Testing twelve moments of five fermion modes

The c are fermion operators, and n = c†c. Does any state have these means?
  (a) ⟨n₁⟩ = 0.05, ⟨n₂⟩ = 0.65, ⟨n₃⟩ = 0.15, ⟨n₁n₂⟩ = 0.05, ⟨n₁n₃⟩ = 0, ⟨n₂n₃⟩ = 0.15, ⟨n₂n₄⟩ = 0.3, ⟨n₂n₅⟩ = 0.25, ⟨n₄n₅⟩ = 0.25, ⟨n₁c†₂c₄⟩ = 0.1, ⟨n₃c†₂c₄⟩ = 0.2, ⟨c†₁c†₂c₅c₃⟩ = 0
  (b) ⟨n₁⟩ = 0.88, ⟨n₂⟩ = 0.26, ⟨n₃⟩ = 0.6, ⟨n₁n₂⟩ = 0.16, ⟨n₁n₃⟩ = 0.48, ⟨n₂n₃⟩ = 0.18, ⟨n₂n₄⟩ = 0.16, ⟨n₂n₅⟩ = 0.02, ⟨n₄n₅⟩ = 0.34, ⟨n₁c†₂c₄⟩ = −0.08, ⟨n₃c†₂c₄⟩ = −0.1, ⟨c†₁c†₂c₅c₃⟩ = 0.04
  (c) ⟨n₁⟩ = 0.68, ⟨n₂⟩ = 0.32, ⟨n₃⟩ = 0.36, ⟨n₁n₂⟩ = 0.1, ⟨n₁n₃⟩ = 0.36, ⟨n₂n₃⟩ = 0, ⟨n₂n₄⟩ = 0.32, ⟨n₂n₅⟩ = 0.32, ⟨n₄n₅⟩ = 0.64, ⟨n₁c†₂c₄⟩ = 0, ⟨n₃c†₂c₄⟩ = 0.1, ⟨c†₁c†₂c₅c₃⟩ = 0.1
  (d) ⟨n₁⟩ = 0.15, ⟨n₂⟩ = 0.3, ⟨n₃⟩ = 0.9, ⟨n₁n₂⟩ = 0.1, ⟨n₁n₃⟩ = 0.15, ⟨n₂n₃⟩ = 0.25, ⟨n₂n₄⟩ = 0, ⟨n₂n₅⟩ = 0.25, ⟨n₄n₅⟩ = 0.4, ⟨n₁c†₂c₄⟩ = 0.05, ⟨n₃c†₂c₄⟩ = 0.3, ⟨c†₁c†₂c₅c₃⟩ = −0.3

(a) For A = x₁·n₁c₅ + x₂·c†₂c₅c₄ + x₃·c†₃c₂c₁ + x₄·n₃c₅ with real x, every state has ⟨A†A + AA†⟩ = xᵀMx ≥ 0 (the T2 condition). Here Mᵢⱼ is the real part of ⟨Oᵢ†Oⱼ + OⱼOᵢ†⟩, for the operators O in A. The given means are real, so the adjoint of each operator has the same mean:
  M₁₁ = ⟨n₁⟩; M₁₂ = −⟨n₁c†₂c₄⟩; M₁₃ = ⟨c†₁c†₂c₅c₃⟩; M₁₄ = ⟨n₁n₃⟩
  M₂₂ = ⟨n₂⟩ − ⟨n₂n₄⟩ − ⟨n₂n₅⟩ + ⟨n₄n₅⟩; M₂₃ = 0; M₂₄ = −⟨n₃c†₂c₄⟩
  M₃₃ = ⟨n₃⟩ + ⟨n₁n₂⟩ − ⟨n₁n₃⟩ − ⟨n₂n₃⟩; M₃₄ = −⟨c†₁c†₂c₅c₃⟩
  M₄₄ = ⟨n₃⟩
With the given numbers, M = [[0.05, −0.1, 0, 0], [−0.1, 0.35, 0, −0.2], [0, 0, 0.05, 0], [0, −0.2, 0, 0.15]]. No principal 2 × 2 minor is negative. Completing squares,
  20xᵀMx = x₃² + (x₁ − 2x₂)² + (1/3)(3x₂ − 4x₄)² − (7/3)x₄².

The squared forms are independent, so a negative coefficient makes xᵀMx negative for some x, and no state has these means. For example, A = n₁c₅ + n₃c₅ + c†₂c₅c₄ demands ⟨n₁⟩ + ⟨n₂⟩ + ⟨n₃⟩ + 2⟨n₁n₃⟩ − ⟨n₂n₄⟩ − ⟨n₂n₅⟩ + ⟨n₄n₅⟩ − 2⟨n₁c†₂c₄⟩ − 2⟨n₃c†₂c₄⟩ ≥ 0, but 0.05 + 0.65 + 0.15 − 0.3 − 0.25 + 0.25 − 2·0.1 − 2·0.2 = −0.05.

(b) With the given numbers, M = [[0.88, 0.08, 0.04, 0.48], [0.08, 0.42, 0, 0.1], [0.04, 0, 0.1, −0.04], [0.48, 0.1, −0.04, 0.6]]. Completing squares,
  50xᵀMx = (1/5)(2x₁ + 5x₃ − 2x₄)² + (1/21)(4x₁ + 21x₂ + 5x₄)² + (8/58485)(557x₁ + 313x₄)² + (8137/557)x₄².

No square has a negative coefficient, which proves nothing by itself. But the means are those of −2|11100⟩ − 2|11010⟩ − 2|10110⟩ + 4|10101⟩ + 4|10011⟩ + 2|01110⟩ + |01101⟩ + |00111⟩ (created in the order of the modes), of squared norm 50.

(c) With the given numbers, M = [[0.68, 0, 0.1, 0.36], [0, 0.32, 0, −0.1], [0.1, 0, 0.1, −0.1], [0.36, −0.1, −0.1, 0.36]]. Completing squares,
  50xᵀMx = (1/16)(16x₂ − 5x₄)² + 5(x₁ + x₃ − x₄)² + (1/29)(29x₁ + 23x₄)² − (3157/464)x₄².

No state has these means: A = n₁c₅ − n₃c₅ − 2c†₃c₂c₁ demands ⟨n₁⟩ + 5⟨n₃⟩ + 4⟨n₁n₂⟩ − 6⟨n₁n₃⟩ − 4⟨n₂n₃⟩ − 8⟨c†₁c†₂c₅c₃⟩ ≥ 0, but 0.68 + 5·0.36 + 4·0.1 − 6·0.36 − 8·0.1 = −0.08.

(d) With the given numbers, M = [[0.15, −0.05, −0.3, 0.15], [−0.05, 0.45, 0, −0.3], [−0.3, 0, 0.6, 0.3], [0.15, −0.3, 0.3, 0.9]]. Completing squares,
  20xᵀMx = 3(−x₁ + 2x₃ + x₄)² + (3/5)(2x₁ − 2x₂ + 5x₄)² + (1/165)(7x₁ + 33x₂)² − (89/33)x₁².

No state has these means: A = 2n₁c₅ − n₃c₅ + c†₃c₂c₁ demands 4⟨n₁⟩ + 2⟨n₃⟩ + ⟨n₁n₂⟩ − 5⟨n₁n₃⟩ − ⟨n₂n₃⟩ + 6⟨c†₁c†₂c₅c₃⟩ ≥ 0, but 4·0.15 + 2·0.9 + 0.1 − 5·0.15 − 0.25 + 6·(−0.3) = −0.3.